A moment bootstrap for the t–J–V model on the anisotropic triangular lattice at n = 7/8

Spin-½ electrons move on an infinite two-dimensional lattice, and the operators c are projected so that no site is doubly occupied. The bond vectors, in the lattice basis, are of two types:
  α (sides): (1,0), (0,1), with t = 1, V = 1, J = 0.2
  β (one diagonal): (1,1), with t = 0.5, V = 0.5, J = 0.05
Each site has six bonds.

  H = Σ_bonds [−t T_ij + V n_i n_j + J(S_i·S_j − (1/4) n_i n_j)],

with T_ij = Σ_σ (c†_iσ c_jσ + h.c.), n_i = n_i↑ + n_i↓ and S_i the spin at i. There are n = 7/8 electrons per site, and e is the ground-state energy per site. Which families of operators raise the lower bound on e most?

Bounds on e are rounded outwards (lower ones down, upper ones up), and a tiny safety margin can shift even round values. Gaps and percentages come from the rounded bounds.

For any operators O_a, the matrix ⟨O_a† O_b⟩ is positive semidefinite. The expectation values (moments) of a ground state averaged over the symmetries of H obey this. So the least energy of all symmetric moments that do, and that have the given density, is a lower bound, which a sum of squares certifies. Sites are named by position, so 10 is the site at (1,0). The equation of motion
  [c↑(11), H] = −0.5 [c↑(00) + c↑(22)] − [c↑(01) + c↑(10) + c↑(12) + c↑(21)] + 0.4875 [n(00) + n(22)] c↑(11) + 0.025([S(00) + S(22)]·σ c(11))↑ + 0.25 n(11) [c↑(00) + c↑(22)] − 0.5(S(11)·σ [c(00) + c(22)])↑ + 0.95 [n(01) + n(10) + n(12) + n(21)] c↑(11) + 0.1([S(01) + S(10) + S(12) + S(21)]·σ c(11))↑ + 0.5 n(11) [c↑(01) + c↑(10) + c↑(12) + c↑(21)] − (S(11)·σ [c(01) + c(10) + c(12) + c(21)])↑
suggests which O to try, with σ the Pauli matrices.

Positive density matrices on single bonds, kept throughout, give e ≥ 0.9124. At that optimum the amplitudes g = ⟨c†_i↑ c_j↑⟩ around a site have Σg² = 6 × 0.0625² ≈ 0.023, within Pauli's limit ⟨n↑⟩(1 − ⟨n↑⟩) = 0.438 × 0.562 ≈ 0.246. Operators are taken from windows: those of radius 0 to 2, counted in bonds, around the sites 00 01 02 10 11 12 hold 6, 18 and 36 sites. Taking as O every c_i and c†_i in the largest window gives 0.9671. That optimum has Σg² = 4 × 0.063² + 2 × 0.035² ≈ 0.018. The site is empty, spin up or spin down with probabilities 0.125, 0.4375 and 0.4375, and Cauchy–Schwarz limits Σg² to 0.125 × 0.4375 ≈ 0.055. With windows of radius 0, 1 and 2 this bound is 0.9124, 0.9541 and 0.9671.

Upper bounds come from trial states. Uncorrelated sites, filled at random, have energy about 1.8279. A Fermi sea with one fixed spin direction on each site in a quadrupled cell (a net spin of 0.19 per site, densities that differ by up to 0.28 on equivalent sites) gives e ≤ 1.4915. Separate strips holding 5/6 of the bonds, in matrix-product states of bond dimension 120, give e ≤ 1.3721. A gap is the distance from a lower bound to 1.3721, relative to the energy 1.8279 − 1.3721 = 0.4558 gained over the uncorrelated sites.

Each round now tries every remaining family and keeps the best. One-site operators fill the window of radius 1, and the others that of radius 0, which has 9 bonds. Here a pair i, j is a bond; a triple i, j, k is any three connected sites; l is two bonds from i; ñ_i = n_i − 2/3. Adjoints and all spin components are included. The 4-site ρ is the density matrix of the sites 00 01 10 11. Trials above a size limit were skipped. Each entry is the rise of the rounded lower bound, in percent of the distance 0.4050 from 0.9671 to the upper bound, and 0 stands for anything under 0.05.
family | new moments at first | round 1 | round 2 | round 3 | round 4 | round 5 | round 6
{n_i, S_i, c†_i c_j} | 121 | 28.9 | 0.2 | 0.4 | 0.1 | 0.3 | kept
c_i c_j | 28 | 0 | 0.4 | 0.2 | 0 | 0 | 0
ñ_i c_j | 116 | 1.6 | 0.9 | 1.4 | 0.3 | kept | kept
S_i c_j | 149 | 54.1 | kept | kept | kept | kept | kept
S_i S_j | 31 | 23.0 | 0 | 0 | 0 | 0 | 0.1
c†_i c_j c_k | 835 | 0.6 | 2.8 | 1.7 | not tried | not tried | not tried
ñ_i ñ_j c_k | 381 | 2.7 | 1.4 | 1.7 | kept | kept | kept
c†_i c_l | 23 | 0 | 0 | 0 | 0 | 0 | 0
ñ_i c_l | 111 | 0.8 | 0.1 | 0.6 | 0.2 | 0 | 0.1
S_i c_l | 130 | 2.0 | 3.2 | kept | kept | kept | kept
S_i S_l | 20 | 0 | 0 | 0 | 0 | 0 | 0
4-site ρ | 36 | 39.4 | 1.4 | 0.4 | 0.2 | 0.1 | 0
Once S_i c_j is in, the gain from c†_i c_j c_k grows from 0.6% to 2.8%. Most of what 4-site ρ offered in round 1 is also supplied by S_i c_j. Most of what {n_i, S_i, c†_i c_j} offered in round 1 is also supplied by S_i c_j.

In the ladder each row adds to those above it. The last columns are some uncertified means at one optimum. Sums and limits use their unrounded values.
added | moments | largest matrix | seconds for this solve alone | lower bound | gap | T_ij on α | S_i·S_j on α | T_ij on β | S_i·S_j on β | Σg² | its Cauchy–Schwarz limit
bonds only | 7 | 2 | <0.1 | 0.9124 | 101% | 0.250 | −0.563 | 0.250 | −0.563 | 0.023 | 0.055
c_i | 43 | 36 | <0.1 | 0.9671 | 89% | 0.250 | −0.563 | 0.141 | −0.563 | 0.018 | 0.055
S_i c_j | 192 | 54 | 0.2 | 1.1864 | 41% | 0.218 | −0.241 | 0.141 | −0.042 | 0.014 | 0.055
S_i c_l | 329 | 64 | 0.3 | 1.1993 | 38% | 0.212 | −0.240 | 0.140 | −0.023 | 0.014 | 0.055
ñ_i ñ_j c_k | 862 | 100 | 2 | 1.2063 | 36% | 0.211 | −0.225 | 0.140 | −0.050 | 0.014 | 0.055
ñ_i c_j | 931 | 118 | 2 | 1.2077 | 36% | 0.213 | −0.218 | 0.134 | −0.047 | 0.014 | 0.055
{n_i, S_i, c†_i c_j} | 1011 | 118 | 2 | 1.2088 | 36% | 0.211 | −0.220 | 0.139 | −0.046 | 0.014 | 0.055
S_i S_j | 1050 | 118 | 2 | 1.2094 | 36% | 0.211 | −0.218 | 0.141 | −0.052 | 0.014 | 0.055
A spin with six neighbours has Σ_j S_i·S_j ≥ −2. In the row 'c_i', a site holds a spin with probability 0.875, which allows −1.750, yet the sum is −3.375. The later rows respect this to 0.01.

From the bound 1.2094 after round 6, leaving out S_i c_j costs 0.0418; c_i costs 0.0311; S_i c_l costs 0.0121; ñ_i ñ_j c_k costs 0.0035; ñ_i c_j costs 0.0017; {n_i, S_i, c†_i c_j} costs 0.0017; S_i S_j costs 0.0006.

The gap 0.1627 of the best bound splits among the terms of H by the difference of their uncertified means:
term | coefficient per site | mean in the bound | in the best trial state | part of the gap
T_ij on α bonds | −2 | 0.21074 | 0.15569 | 0.1101
S_i·S_j on α bonds | 0.4 | −0.21827 | −0.16820 | 0.0200
n_i n_j on α bonds | 1.9 | 0.75030 | 0.75599 | 0.0108
T_ij on β bonds | −0.5 | 0.14123 | 0.10659 | 0.0173
S_i·S_j on β bonds | 0.05 | −0.05173 | −0.02591 | 0.0013
n_i n_j on β bonds | 0.4875 | 0.75060 | 0.75676 | 0.0030
These approximate parts add up to 0.1625.

Result: 1.2094 ≤ e ≤ 1.3721, a gap of 36%. The best mean-field energy found, 1.4915, is too high by 0.1194 to 0.2821.